Casimir inequalities for a spin-½ Heisenberg strip with four sites, one triangle and one pentagon per cell

Each cell n ∈ ℤ has spins aₙ, bₙ, cₙ and dₙ of length ½ (ħ = 1), and

H = Σₙ [aₙ·bₙ + aₙ·cₙ + cₙ·aₙ₊₁ + 2 (aₙ·aₙ₊₁ + bₙ·dₙ + dₙ·bₙ₊₁)].

Bound the ground-state energy per cell, e, in exact rationals by adding angular momenta.

Bounds and percentage ranges are rounded outwards (lower ends down, upper ends up), but a fraction's decimal after ≈ is rounded to the nearest. The gap and percentages come from the printed bounds.

Averaged over n, let x = ⟨aₙ·bₙ⟩, y = ⟨aₙ·cₙ + cₙ·aₙ₊₁⟩/2, z = ⟨aₙ·aₙ₊₁⟩ and u = ⟨bₙ·dₙ + dₙ·bₙ₊₁⟩/2, so that e = x + 2y + 2z + 4u. A block here is two groups of spins, with one coupling inside each and one between them. The pairs in a group of total length A add up to [A(A + 1) − Σs(s + 1)]/2, and groups of lengths A ≥ B have a scalar product in [−B(A + 1), AB]. A block's lowest level, averaged over its images under the lattice's symmetries, is a linear inequality on the means, and a linear program combines these.

Single bonds give x ≥ −3/4, y ≥ −3/4, z ≥ −3/4 and u ≥ −3/4, so e ≥ −3/4 − 3/2 − 3/2 − 3 = −27/4 = −6.75.

Blocks of three spins:
- b₂·(d₁ + a₂) ≥ −½×(1 + 1), so x + u ≥ −1 (the last optimum had −3/2).
- (a₁ + c₁ + a₂)² ≥ 3/4 (spin ½ or more) puts its three pairs' sum at or above (3/4 − 3×3/4)/2, so 2y + z ≥ −3/4 (was −9/4).
- a₂·(a₁ + a₃) ≥ −½×(1 + 1), so z ≥ −1/2 (was −3/4).
- d₁·(b₁ + b₂) ≥ −½×(1 + 1), so u ≥ −1/2 (was −3/4).
Then e = (x + u) + (2y + z) + z + 3u ≥ −1 − 3/4 − 1/2 − 3/2 = −15/4 = −3.75. An optimal point is x = −1/2, y = −1/8, z = −1/2, u = −1/2.

Blocks of four spins:
- b₂·(d₁ + a₂ + d₂) ≥ −½×(3/2 + 1), so x + 2u ≥ −5/4 (was −3/2).
Then e = (x + 2u) + (2y + z) + z + 2u ≥ −5/4 − 3/4 − 1/2 − 1 = −7/2 = −3.5. An optimal point is x = −1/4, y = −1/8, z = −1/2, u = −1/2. Such blocks of five or six gain nothing in x, y, z and u alone.

Bring in the uncoupled p = ⟨aₙ·dₙ + dₙ·aₙ₊₁⟩/2 and q = ⟨dₙ·dₙ₊₁⟩, which must cancel in the end:
- With d₁ + a₂ + d₂ of length ½ or 3/2, 3 b₂·(d₁ + a₂ + d₂) + d₁·a₂ + d₁·d₂ + a₂·d₂ is at least −9/4 − 3/4 = −3 or −15/4 + 3/4 = −3, so 3x + 6u + 2p + q ≥ −3.
- With a₁ + a₂ of length 0 or 1, −2 d₁·(a₁ + a₂) + a₁·a₂ is at least 0 − 3/4 = −3/4 or −1 + 1/4 = −3/4, so z − 4p ≥ −3/4.
- d₁·d₂ ≤ ½×½, so q ≤ 1/4.
Then e = (1/3)(3x + 6u + 2p + q) + (2y + z) + (5/6)z + (1/6)(z − 4p) + 2u − (1/3)q ≥ −1 − 3/4 − 5/12 − 1/8 − 1 − 1/12 = −27/8 = −3.375. An optimal point is x = −1/8, y = −1/8, z = −1/2, u = −1/2, p = 1/16, q = 1/4.

Bring in the uncoupled r = ⟨aₙ·cₙ₊₁ + cₙ·aₙ₊₂⟩/2 and t = ⟨aₙ·aₙ₊₂⟩, which must cancel in the end:
- With a₁ + c₁ + a₃ of length ½ or 3/2, 3 a₂·(a₁ + c₁ + a₃) + a₁·c₁ + a₁·a₃ + c₁·a₃ is at least −9/4 − 3/4 = −3 or −15/4 + 3/4 = −3, so 4y + 6z + r + t ≥ −3.
- With a₁ + c₁ of length 0 or 1, −2 a₃·(a₁ + c₁) + a₁·c₁ is at least 0 − 3/4 = −3/4 or −1 + 1/4 = −3/4, so y − 2r − 2t ≥ −3/4.
Then e = (1/3)(3x + 6u + 2p + q) + (1/2)(2y + z) + (2/9)(4y + 6z + r + t) + (1/9)(y − 2r − 2t) + (1/6)(z − 4p) + 2u − (1/3)q ≥ −1 − 3/8 − 2/3 − 1/12 − 1/8 − 1 − 1/12 = −10/3 ≈ −3.3333. An optimal point is x = −2/15, y = −3/20, z = −9/20, u = −1/2, p = 3/40, q = 1/4, r = 1/20, t = 1/4.

All two-group blocks of up to six among nine consecutive spins (ordered a₁, b₁, c₁, d₁, a₂, …), with 22 unknowns, give e ≥ −3.3281 from 16 inequalities, a separate certificate that is not printed. The uncoupled p, q, r and t were picked with hindsight, by trying subsets of the means in this program's certificate.

From above, take products of blocks in which two groups at full length are coupled to their least total spin. The projection theorem gives the moments, and a bond between blocks has their product. Periods of 1 and 2 cells were searched.
- Single spins, repeated every two cells: point a₁, b₁, c₁, b₂, c₂ up and d₁, a₂, d₂ down. Then x = (1/4 − 1/4)/2 = 0, y = (2×1/4 − 2×1/4)/4 = 0, z = −1/4 and u = −1/4, so e ≤ −3/2 = −1.5.
- Pairs, repeated every cell: couple a₁ with c₁ to a singlet, so that ⟨a₁·c₁⟩ = −3/4; likewise b₁ with d₁. Then x = 0, y = (−3/4 + 0)/2 = −3/8, z = 0 and u = (−3/4 + 0)/2 = −3/8, so e ≤ −9/4 = −2.25.
- Up to five spins, repeated every two cells: couple a₁ + c₂ (spin 1) with c₁ + a₂ (spin 1) to a singlet, so that, for example, ⟨a₁·c₁⟩ = −1/2; couple b₁ with d₁ to a singlet, so that ⟨b₁·d₁⟩ = −3/4; likewise b₂ with d₂. Then x = 0, y = (−2×1/2 + 1/4 + 0)/4 = −3/16, z = (−1/2 + 0)/2 = −1/4 and u = (−2×3/4 + 2×0)/4 = −3/8, so e ≤ −19/8 = −2.375.

Numerically, weighted clusters of 13 spins certify e ≥ −2.974 (0.6 s for the best cluster tried), and a matrix-product state of bond dimension 32 certifies e ≤ −2.794 (2 s). The gap between the rational bounds −3.3281 (from all two-group blocks) and −19/8 is 0.953, about 34% of |e| ≈ 2.794. By the numerical bounds, the rational lower bound's own error is 37 to 57% of that gap.

The matrix-product state has x = −0.0915, y = −0.1236, z = −0.3557, u = −0.4359, p = 0.0371, q = 0.1809, r = −0.0368 and t = 0.1347 (uncertified). Its excess over −10/3, which includes its own error, is the sum of each inequality's slack times its multiplier:

inequality | slack | multiplier | product
3x + 6u + 2p + q ≥ −3 | 0.3652 | 1/3 | 0.1217
2y + z ≥ −3/4 | 0.1471 | 1/2 | 0.0736
4y + 6z + r + t ≥ −3 | 0.4693 | 2/9 | 0.1043
y − 2r − 2t ≥ −3/4 | 0.4306 | 1/9 | 0.0478
z − 4p ≥ −3/4 | 0.2459 | 1/6 | 0.0410
u ≥ −1/2 | 0.0641 | 2 | 0.1282
q ≤ 1/4 | 0.0691 | 1/3 | 0.0230

These products, from the rounded means, add up to 0.5396.

With coupling J on the z and u bonds, e = x + 2y + Jz + 2Ju. Keep to coupled pairs. Other blocks then matter too:
- a₂·(c₁ + b₂ + c₂) ≥ −½×(3/2 + 1), so x + 2y ≥ −5/4.

J | optimal x, y, z, u | e ≥
0 to 1 | −3/4, −1/4, −1/4, −1/4 | −5/4 − (3/4)J
1 to 4 | −1/4, −1/8, −1/2, −1/2 | −1/2 − (3/2)J